Resonant atoms and molecules on the chain with third neighbours at filling 2

Each site of the infinite chain with third neighbours (short bonds join i to i + 1, and long bonds i to i + 3) holds any number of atoms a and molecules b, with n = n_a + 2n_b. A site has 2 short bonds and 2 long bonds.
H = −Σ_short K_ij − ½ Σ_long K_ij + Σ u_i, with K_ij = a_i†a_j + ½b_i†b_j + h.c. and u = (5/2)n(n − 1) − (5/8)(b†a² + h.c.).
Bound e, the lowest energy per site at mean density ⟨n⟩ = 2.

Bounds and percentage ranges are rounded outwards (lower ends down, upper ends up). Gaps and other percentages come from the printed numbers.

Anderson's bound writes H as a sum of overlapping cluster Hamiltonians h, each at least its lowest level. A chemical potential handles the density: replacing u by v = u − 4n shifts e by −8. Each h conserves N = Σ n, so small N can be diagonalized (levels at or near the minimum are rounded down, to certified floors). For the tail of large N, h is bounded by a sum of one-site floors, since ±K_ij ≤ n_i + n_j, and b†a² + h.c. ≤ 4n_b + ¼n_a(n_a − 1) gives u ≥ −(115/32)n + (75/32)n².
A short bond has h = −K₁₂ + (1/3)(v₁ + v₂). For N = 0…7 the lowest levels are 0, −2.333, −4.011, −4.897, −5.0107, −4.328, −2.85, −0.569. For whole n the floor is 0.78125n² − 3.53125n ≥ 2n − 9.625 on each end, so h ≥ 2N − 19.25, which is at least −3.25 from N = 8 on.
A long bond has 1/2 times the h of a short bond.
So e ≥ 8 − 5.0107 − 2.5054 ≥ 0.483.

Trial states bound e from above. The best Gutzwiller product of one-site states that was found has probabilities P(0), P(1), … ≈ 0.020, 0.246, 0.484, 0.217, 0.031, 0.002, <0.001, … with |⟨a⟩| = 1.28 and |⟨b⟩| = 0.12. From its unrounded amplitudes, on-site energy 6.353 and hopping −4.912 give e ≤ 1.441. Products of clusters of 2 sites, holding 1/2 of the short bonds, give 1.397. Matrix-product states of bond dimension 2, 4, 8 and 12 give 1.312, 1.283, 1.274 and 1.273.

In the table, a cluster's bonds first have equal weights within a class, each with its share of its ends. Then each u, n and bond gets its own weight. The chemical potential is optimized for every entry. Sectors up to the listed N are certified one by one, on symmetric states, which hold the lowest level by Perron–Frobenius. Gaps from the reweighted bounds to 1.273 are relative to T = 4.99, the size of the hopping energy in the matrix-product state.
clusters | sites | N ≤ | states in the largest sector | e ≥ (equal) | e ≥ (reweighted) | gap | seconds
bonds | 2, 2 | 18 | 195 | 0.484 | 0.484 | 16% | 0.3
pairs of adjacent bonds of one class | 3, 3 | 13 | 844 | 0.820 | 0.833 | 8.8% | 0.6
4-rings | 4, 4 | 16 | 14399 | 0.967 | 0.968 | 6.1% | 3
4 consecutive sites | 4 | 16 | 14399 | 0.965 | 0.968 | 6.1% | 2

For the 4-rings, leaving the weights of n, of u or of the bonds unoptimized gives 0.968, 0.967 or 0.967. With all weights free, also making equivalent sites agree on every P(n) up to n = 5 adds nothing visible. Thus 0.968 ≤ e ≤ 1.273, and the Gutzwiller bound is too high by 3.3% to 9.5% of T.

With the hopping scaled by s, using reweighted pairs of adjacent bonds of one class:
s | e ≥ | Gutzwiller e ≤
1/4 | 3.953 | 4.117
1/2 | 3.223 | 3.647
3/4 | 2.097 | 2.622
5/4 | −0.496 | 0.180
3/2 | −1.864 | −1.130
2 | −4.671 | −3.843
As e is concave in s, the true hopping energy at s = 1 is at least (−4.671 − 1.273)/1 = −5.944 and at most (1.273 − 3.223)/0.5 = −3.9.